Magnetization curves of an Ising model on the stacked triangular lattice, with J₁, J₂, J₃ and J₃′

The infinite stacked triangular lattice consists of the integer points (x, y, z), with metric R² = x² + xy + y² + 2z². Each site has a spin σ = ±1, and H = Σ J σᵢσⱼ, counting each pair once, with couplings labelled by symmetry class.

class | R² | example | pairs per site
1 | 1 | (0,0,0) to (1,0,0) | 3
2 | 2 | (0,0,0) to (0,0,1) | 1
3 | 3 | (0,0,0) to (1,0,1), Δz = ±1 | 6
3′ | 3 | (0,0,0) to (1,1,0), Δz = 0 | 3

Bound the least energy per site E₀ at each magnetization M from 0 to 1, for (J₁, J₂, J₃, J₃′) = (3, −1, 1, −1), (3, 2, −1, 1), (5, −1, 2, 3), (12, 3, 1, −4) and (20, 10, 6, −7).

With spatial averages M = ⟨σ⟩ and C = ⟨σᵢσⱼ⟩, the energy per site is E = 3J₁C₁ + J₂C₂ + 6J₃C₃ + 3J₃′C₃′. An inequality that holds in every state of a small cluster can be averaged over all the cluster's symmetry images. That makes it a linear constraint on these moments in any configuration, periodic or not. Below, a, b, c, … are the values on a cluster's sites, in order, and brackets give the classes of their pairs. Coexisting domains of two structures attain the chord between their points (M, E). Kanamori's method proves a chord to be E₀ by writing E minus the chord as a sum of nonnegative terms.

For (3, −1, 1, −1), E = 9C₁ − C₂ + 6C₃ − 3C₃′. A search of periodic cells suggests these structures, with moments (M, C₁, C₂, C₃, C₃′):
I: σ = +1 only where x − y ≡ 0 mod 3 (3-site cell); (−1/3, −1/3, 1, −1/3, 1); E = −9
II: σ = −1 only where x − y ≡ 0 mod 3 (3-site cell); (1/3, −1/3, 1, −1/3, 1); E = −9
III: σ = +1 everywhere; (1, 1, 1, 1, 1); E = 11

On the triangle a (0,0,0), b (0,1,0), c (1,0,1) [ab in class 1; ac, bc in 3], ⟨(a+b+c)²⟩ = 3 + 2C₁ + 4C₃ ≥ 1, as the sum is odd, so L₁ = 1 + C₁ + 2C₃ ≥ 0.
On the equilateral triangle a (0,0,0), b (1,0,0), c (0,1,0) [all pairs in class 1], (a+b+c)² ≥ 1 gives L₂ = 1 + 3C₁ ≥ 0.
Chord I–II is exact, as E + 9 = 3L₁ + 2L₂ + (1 − C₂) + 3(1 − C₃′) ≥ 0.
On (0,0,0), (1,0,1) [in class 3], L₃ = ⟨(1−a)(1−b)⟩ = 1 − 2M + C₃ ≥ 0.
On (0,0,0), (1,0,0) [in class 1], L₄ = ⟨(1−a)(1−b)⟩ = 1 − 2M + C₁ ≥ 0.
Chord II–III is exact, as E − (30M − 19) = 6L₃ + 9L₄ + (1 − C₂) + 3(1 − C₃′) ≥ 0.

So in a field, with energy E − hM, M = 1/3 for 0 < h < 30 and M = 1 for h > 30. A linear program at fixed M also bounds E₀, starting from the range that the one-site moment leaves each term alone (Fréchet's inequalities). At the M of II these already give E₀ ≥ −9, which it attains. The L add nothing there.

For (3, 2, −1, 1), E = 9C₁ + 2C₂ − 6C₃ + 3C₃′. The candidates are:
IV: σ = −1 only where y + z ≡ 0 mod 2 (2-site cell); (0, −1/3, −1, 1/3, −1/3); E = −8
V: σ = −1 only at (0,0,0), with periods (1,0,1), (1,0,−1), (0,2,0) (4-site cell); (1/2, 0, 0, 1/3, 0); E = −2
III: M = 1, E = 8

On (0,0,0), (0,0,1) [in class 2], L₅ = ⟨(1−a)(1−b)⟩ = 1 − 2M + C₂ ≥ 0.
On the rhombus a (0,0,0), b (1,0,0), c (0,1,0), d (1,1,0) [ab, ac, bc, bd, cd in 1; ad in 3′], ⟨(a+b+c+d−1)²⟩ = 5 − 8M + 10C₁ + 2C₃′ ≥ 1, so L₆ = 2 − 4M + 5C₁ + C₃′ ≥ 0.
On the tetrahedron a (0,0,0), b (0,1,0), c (1,1,0), d (1,0,1) [ab, bc in 1; ad, bd, cd in 3; ac in 3′], ⟨(a+b+c−d−1)²⟩ = 5 − 4M + 4C₁ − 6C₃ + 2C₃′ ≥ 1, so L₇ = 2 − 2M + 2C₁ − 3C₃ + C₃′ ≥ 0.
Chord IV–V is exact, as E − (12M − 8) = 2L₅ + L₆ + 2L₇ ≥ 0.
On (0,0,0), (1,1,0) [in class 3′], L₈ = ⟨(1−a)(1−b)⟩ = 1 − 2M + C₃′ ≥ 0.
Chord V–III is exact, as E − (20M − 12) = 5L₄ + 2L₅ + 2L₇ + L₈ ≥ 0.
So M = 0 for 0 < h < 12, M = 1/2 for 12 < h < 20 and M = 1 for h > 20. At M = 0 the linear program's bound, with Fréchet's inequalities always kept, drops from −8 to −26/3 without L₆ and −64/5 without L₇. No other single L matters there.

For (5, −1, 2, 3), E = 15C₁ − C₂ + 12C₃ + 9C₃′. The candidates are:
VI: σ = −1 only where y ≡ 0 mod 2 (2-site cell); (0, −1/3, 1, −1/3, −1/3); E = −13
VII: σ = −1 only at (0,0,0), with periods (0,0,1), (2,0,0), (0,2,0) (4-site cell); (1/2, 0, 1, 0, 0); E = −1
III: M = 1, E = 35

On the tetrahedron a (0,0,0), b (1,1,0), c (1,0,1), d (0,1,1) [cd in 1; ac, ad, bc, bd in 3; ab in 3′], ⟨(a+b+c+d−1)²⟩ = 5 − 8M + 2C₁ + 8C₃ + 2C₃′ ≥ 1, so L₉ = 2 − 4M + C₁ + 4C₃ + C₃′ ≥ 0.
On the centred triangle a (1,−1,0), b (−1,0,0), c (0,0,0), d (0,1,0) [ac, bc, cd in 1; ab, ad, bd in 3′], ⟨(a+b+c+d−1)²⟩ = 5 − 8M + 6C₁ + 6C₃′ ≥ 1, so L₁₀ = 2 − 4M + 3C₁ + 3C₃′ ≥ 0.
Chord VI–VII is exact, as E − (24M − 13) = (3/2)L₆ + 3L₉ + (3/2)L₁₀ + (1 − C₂) ≥ 0.
Chord VII–III is exact, as E − (72M − 37) = 12L₃ + 15L₄ + 9L₈ + (1 − C₂) ≥ 0.
So M = 0 for 0 < h < 24, M = 1/2 for 24 < h < 72 and M = 1 for h > 72. At M = 0 the linear program's bound drops from −13 to −77/5 without L₁₀. No other single L matters there.

For (12, 3, 1, −4), E = 36C₁ + 3C₂ + 6C₃ − 12C₃′. The candidates are:
VIII: σ = −1 only where 2x − 2y + 3z ≡ 0, 1, 2 mod 6 (6-site cell); (0, −1/3, −1, 1/3, 1); E = −25
IX: σ = −1 only where x − y − z ≡ 0 mod 3 (3-site cell); (1/3, −1/3, −1/3, 1/3, 1); E = −23
X: σ = −1 only where 2x − 2y + 3z ≡ 0 mod 6 (6-site cell); (2/3, 1/3, 1/3, 1/3, 1); E = 3
III: M = 1, E = 33

On a (0,0,0), b (1,0,0), c (0,1,0), d (0,0,1), e (1,0,1), f (0,1,1) [ab, ac, bc, de, df, ef in 1; ad, be, cf in 2; ae, af, bd, bf, cd, ce in 3], ⟨(a+b+c+d+e+f−1)²⟩ = 7 − 12M + 12C₁ + 6C₂ + 12C₃ ≥ 1, so L₁₁ = 1 − 2M + 2C₁ + C₂ + 2C₃ ≥ 0.
Chord VIII–IX is exact, as E − (6M − 25) = 10L₂ + 3L₁₁ + 12(1 − C₃′) ≥ 0.
On the sites of L₁₁, ⟨(a+b+c+d+e+f−3)²⟩ = 15 − 36M + 12C₁ + 6C₂ + 12C₃ ≥ 1, so L₁₂ = 7 − 18M + 6C₁ + 3C₂ + 6C₃ ≥ 0.
Chord IX–X is exact, as E − (78M − 49) = 30L₄ + L₁₂ + 12(1 − C₃′) ≥ 0.
Chord X–III is exact, as E − (90M − 57) = 6L₃ + 36L₄ + 3L₅ + 12(1 − C₃′) ≥ 0.
So M = 0 for 0 < h < 6, M = 1/3 for 6 < h < 78, M = 2/3 for 78 < h < 90 and M = 1 for h > 90.

For (20, 10, 6, −7), E = 60C₁ + 10C₂ + 36C₃ − 21C₃′. The candidates are:
XI: σ = −1 only where 2x − 2y + 3z ≡ 0, 1, 3 mod 6 (6-site cell); (0, −1/3, 1/3, −1/3, 1); E = −149/3
II: M = 1/3, E = −43
X: M = 2/3, E = 43/3
III: M = 1, E = 85

Chord XI–II is exact, as E − (20M − 149/3) = 8L₁ + (32/3)L₂ + 10L₁₁ + 21(1 − C₃′) ≥ 0.
Chord II–X is exact, as E − (172M − 301/3) = 16L₃ + 40L₄ + (10/3)L₁₂ + 21(1 − C₃′) ≥ 0.
Chord X–III is exact, as E − (212M − 127) = 36L₃ + 60L₄ + 10L₅ + 21(1 − C₃′) ≥ 0.
So M = 0 for 0 < h < 20, M = 1/3 for 20 < h < 172, M = 2/3 for 172 < h < 212 and M = 1 for h > 212.

The searches whose results were kept took 0.04 s, with candidate clusters and inequalities already listed.